A triangle in the magnetic field B = 4

The vertices are (0, 0), (5, 2) and (3, 3). Bound the lowest eigenvalue λ₁ of the continuum (−i∇ − A)², with curl A = B and hard walls.

Bounds, including that on |A|, are rounded outwards (lower ones down, upper ones up). Percentages come from the printed bounds.

The flux is 4×4.5/2π = 2.86 quanta. Take A = B(0.2x − 0.7y + 0.7, 0.3x − 0.2y − 0.4).

corner | A/B | squared
(0, 0) | (0.7, −0.4) | 0.65
(5, 2) | (0.3, 0.7) | 0.58
(3, 3) | (−0.8, −0.1) | 0.65

So |A| ≤ 0.807B, and by the triangle inequality no √λₙ moves faster than 0.807 per unit of B. If the bound so carried for level n exceeds Ritz value n − 1, Lehmann–Goerisch restores tight lower bounds below n. Each step thus spends at least one level. At B = 0, where Lehmann–Goerisch starts the chain from Liu's bound on a higher level, 6.7827 ≤ λ₁ ≤ 6.7828. Each row carries one bound to the next field, checks it against the Ritz value below it, and encloses λ₁ there.

at the old B | new B | carried bound | Ritz | λ₁
λ₂₀ ≥ 76.89 | 0.18 | (√76.89 − 0.14526)² ≥ 74.36 | λ₁₉ ≤ 71.58 | 6.784 to 6.785
λ₁₉ ≥ 70.87 | 0.2 | (√70.87 − 0.01614)² ≥ 70.59 | λ₁₈ ≤ 70.01 | 6.784 to 6.785
λ₁₈ ≥ 67.94 | 0.26 | (√67.94 − 0.04842)² ≥ 67.14 | λ₁₇ ≤ 65.36 | 6.785 to 6.786
λ₁₆ ≥ 63.80 | 0.54 | (√63.80 − 0.22596)² ≥ 60.24 | λ₁₅ ≤ 59.41 | 6.796 to 6.797
λ₁₅ ≥ 58.97 | 0.74 | (√58.97 − 0.1614)² ≥ 56.51 | λ₁₄ ≤ 55.74 | 6.808 to 6.809
λ₁₄ ≥ 55.33 | 0.9 | (√55.33 − 0.12912)² ≥ 53.42 | λ₁₃ ≤ 52.87 | 6.820 to 6.821
λ₁₃ ≥ 52.54 | 1.14 | (√52.54 − 0.19368)² ≥ 49.76 | λ₁₂ ≤ 49.36 | 6.843 to 6.844
λ₁₂ ≥ 49.00 | 1.56 | (√49.00 − 0.33894)² ≥ 44.36 | λ₁₁ ≤ 44.08 | 6.895 to 6.896
λ₁₁ ≥ 43.76 | 1.6 | (√43.76 − 0.03228)² ≥ 43.33 | λ₁₀ ≤ 43.15 | 6.901 to 6.902
λ₁₀ ≥ 42.86 | 1.92 | (√42.86 − 0.25824)² ≥ 39.54 | λ₉ ≤ 39.37 | 6.953 to 6.954
λ₉ ≥ 39.07 | 2.34 | (√39.07 − 0.33894)² ≥ 34.94 | λ₈ ≤ 34.68 | 7.035 to 7.036
λ₈ ≥ 34.59 | 2.58 | (√34.59 − 0.19368)² ≥ 32.34 | λ₇ ≤ 32.16 | 7.090 to 7.091
λ₇ ≥ 32.07 | 3.12 | (√32.07 − 0.43578)² ≥ 27.32 | λ₆ ≤ 27.21 | 7.230 to 7.231
λ₆ ≥ 27.12 | 3.46 | (√27.12 − 0.27438)² ≥ 24.33 | λ₅ ≤ 24.23 | 7.332 to 7.333
λ₅ ≥ 24.17 | 3.9 | (√24.17 − 0.35508)² ≥ 20.80 | λ₄ ≤ 20.62 | 7.479 to 7.480
λ₄ ≥ 20.59 | 4 | (√20.59 − 0.0807)² ≥ 19.86 | λ₃ ≤ 16.08 | 7.51458 to 7.51462

After 16 steps with 601 quintic functions (5.4 s), 7.51458 ≤ λ₁ ≤ 7.51462, a width of 0.0055% of the magnetic shift, which is about 7.51462 − 6.7827 = 0.73192. Also 11.60 ≤ λ₂ ≤ 11.61 and 16.07 ≤ λ₃ ≤ 16.08. The Landau bound λ₁ ≥ B reaches 53% of λ₁, and the diamagnetic bound, which is the field-free 6.7827, reaches 90%. Uncertified, the field-free state has the position covariance C ≈ [0.171, 0.0518; 0.0518, 0.0927], so its shift B² det C/tr C ≈ 0.799 in the best linear gauge is 1.09 times the true one.